A quantum dot of 13 unit cubes in two layers

Layer 1:
A · · ·
B C D E
F G H ·

Layer 2:
· · · ·
· I J ·
K L M ·

Layers are stacked along z, with x to the right and y up the page. Bound the lowest eigenvalue λ of the continuum −∇² in the union of A to M, with ψ = 0 on its surface. How much does λ rise when one cube is removed?

Bounds, including those on each rise, are rounded outwards (lower ones down, upper ones up). Gaps and rises come from the printed bounds.

Enlarging the dot lowers λ, so the enclosing 4×3×2 box gives λ ≥ π²(1/16 + 1/9 + 1/4) ≥ 4.180. The ball of the same volume 13, with a radius just under 1.4587, lies lower too (Faber–Krahn), so λ ≥ π²/1.4587² ≥ 4.638. Along a wall-to-wall chord of length ℓ, the kinetic energy is at least π²/ℓ² per unit probability. Summed over the axis-parallel chords through a point, 1/ℓ² is 1/9 + 1/9 + 1/4 = 17/36 in F; 1/16 + 1/4 + 1/4 = 9/16 in C and D; 1/9 + 1/4 + 1/4 = 11/18 in G, H, L and M; 1/4 + 1/4 + 1/4 = 3/4 in I and J; 1/16 + 1/9 + 1 = 169/144 in B; 1/9 + 1/4 + 1 = 49/36 in K; and no less in A and E. So λ ≥ 17π²/36 ≥ 4.660.

A plane section, which costs at least its own lowest level (certified separately), can replace two of the chords. Each cube then pays for its section and for the chord normal to it.

normal | sections and their lower bounds | a cheapest cube | λ ≥
x | CGIL, DHJM 4.93; ABFK 9.35; E 19.73 | C: 4.93 + π²/16 | 5.54
y | FGHKLM 3.56; BCDEIJ 4.48; A 19.73 | F: 3.56 + π²/9 | 4.65
z | ABCDEFGH 3.41; IJKLM 4.69 | C: 3.41 + π²/4 | 5.87

The inscribed 2×2×2 box CDGHIJLM gives λ ≤ 3π²/4 ≤ 7.403. A better trial state mixes the normalized ground states of three boxes, each extended by zero: u₁ on CDGHIJLM (2×2×2, level 7.403), u₂ on BCDFGH (3×2×1, level 13.44) and u₃ on FGHKLM (3×1×2, level 13.44). Where they overlap, (∫uᵢuⱼ, ∫∇uᵢ·∇uⱼ) is (0.486, 2.94) for u₁u₂ and u₁u₃; (0.360, 2.18) for u₂u₃. These are rounded to the safe side, and ψ = 10u₁ + u₂ + u₃ has ∫ψ² ≥ 122.16 and ∫|∇ψ|² ≤ 889.14, so λ ≤ 7.279.

Hersch's method gives each shared face its own number p, and adds p∫ψ² over that face to the energy on one side and −p∫ψ² on the other, which changes nothing in total. Each cube then separates into intervals with these Robin coefficients at their ends (∞ at walls), and λ is at least the lowest cube's level. The table gives each interval's two coefficients and its ground state, with rounded constants and coordinates measured within the cube, and adds up the exact levels, each rounded down.

cube | x ends: ground state | y | z | level ≥
A | (∞, ∞): sin(πx) | (−3.62, ∞): sinh(3.61(1−y)) | (∞, ∞): sin(πz) | 9.86 − 13.07 + 9.86 = 6.65
B | (∞, −1.85): sinh(1.74x) | (−0.85, 3.62): sinh(0.401(1−y) + 0.11) | (∞, ∞): sin(πz) | −3.03 − 0.17 + 9.86 = 6.66
C | (1.85, 0.24): sin(1.20x + 0.57) | (−0.13, ∞): sin(1.48(1−y)) | (∞, 0.3): sin(1.74z) | 1.42 + 2.20 + 3.03 = 6.65
D | (−0.24, 3.62): sin(1.06(1−x) + 0.29) | (0.17, ∞): sin(1.67(1−y)) | (∞, 0.14): sin(1.66z) | 1.13 + 2.79 + 2.73 = 6.65
E | (−3.62, ∞): sinh(3.61(1−x)) | (∞, ∞): sin(πy) | (∞, ∞): sin(πz) | −13.07 + 9.86 + 9.86 = 6.65
F | (∞, −1.35): sinh(1.06x) | (∞, 0.85): sin(1.98y) | (∞, 0.84): sin(1.97z) | −1.13 + 3.90 + 3.89 = 6.66
G | (1.35, 0.23): cos(1.10x − 0.89) | (∞, 0.13): sin(1.65y) | (∞, 0.14): sin(1.66z) | 1.20 + 2.72 + 2.73 = 6.65
H | (−0.23, ∞): sin(1.41(1−x)) | (∞, −0.17): sin(1.45y) | (∞, 0.05): sin(1.60z) | 1.98 + 2.11 + 2.56 = 6.65
I | (∞, 0.29): sin(1.74x) | (−0.3, ∞): sin(1.35(1−y)) | (−0.3, ∞): sin(1.35(1−z)) | 3.01 + 1.82 + 1.82 = 6.65
J | (−0.29, ∞): sin(1.36(1−x)) | (0.09, ∞): sin(1.63(1−y)) | (−0.14, ∞): sin(1.48(1−z)) | 1.85 + 2.64 + 2.17 = 6.66
K | (∞, −2): sinh(1.92x) | (∞, ∞): sin(πy) | (−0.84, ∞): sin(0.682(1−z)) | −3.67 + 9.86 + 0.46 = 6.65
L | (2, 0.22): sin(1.21x + 0.54) | (∞, 0.3): sin(1.74y) | (−0.14, ∞): sin(1.48(1−z)) | 1.45 + 3.03 + 2.17 = 6.65
M | (−0.22, ∞): sin(1.42(1−x)) | (∞, −0.09): sin(1.51y) | (−0.05, ∞): sin(1.54(1−z)) | 2.00 + 2.28 + 2.36 = 6.64

Hence λ ≥ 6.64, set by M, which beats the planes' 5.87. Subdividing tightens this. Each row below uses the optimal p on its grid for the lower bound, and Rayleigh–Ritz with piecewise triquadratic functions for the upper one. Graded parts grow as 1:3:5 from both ends.

parts per side | numbers p | functions | lower | upper | gap/upper | time
1 | 19 | 41 | 6.66 | 7.02 | 5.1% | 10 ms
2 equal | 232 | 547 | 6.74 | 6.93 | 2.7% | 50 ms
4 equal | 2176 | 5447 | 6.817 | 6.902 | 1.2% | 0.6 s
4 graded | 2176 | 5447 | 6.839 | 6.896 | 0.83% | 0.7 s
6 graded | 7704 | 19691 | 6.863 | 6.892 | 0.42% | 6.8 s

Removing a cube can only raise λ. The same method encloses the new level, here for seven of the cubes, favouring the well-occupied ones, beside the (uncertified) probability that each held before. Rises are measured from [6.863, 6.892].

removed | probability | lower | upper | rise
B, which cuts off A | 0.7% | 7.076 | 7.117 | 2.6% to 3.8%
C | 14% | 9.94 | 10.20 | 44% to 49%
G | 16% | 10.06 | 10.32 | 45% to 51%
H | 10% | 8.95 | 9.25 | 29% to 35%
I | 12% | 9.65 | 9.90 | 40% to 45%
J | 9.7% | 8.73 | 8.97 | 26% to 31%
L | 14% | 9.81 | 10.07 | 42% to 47%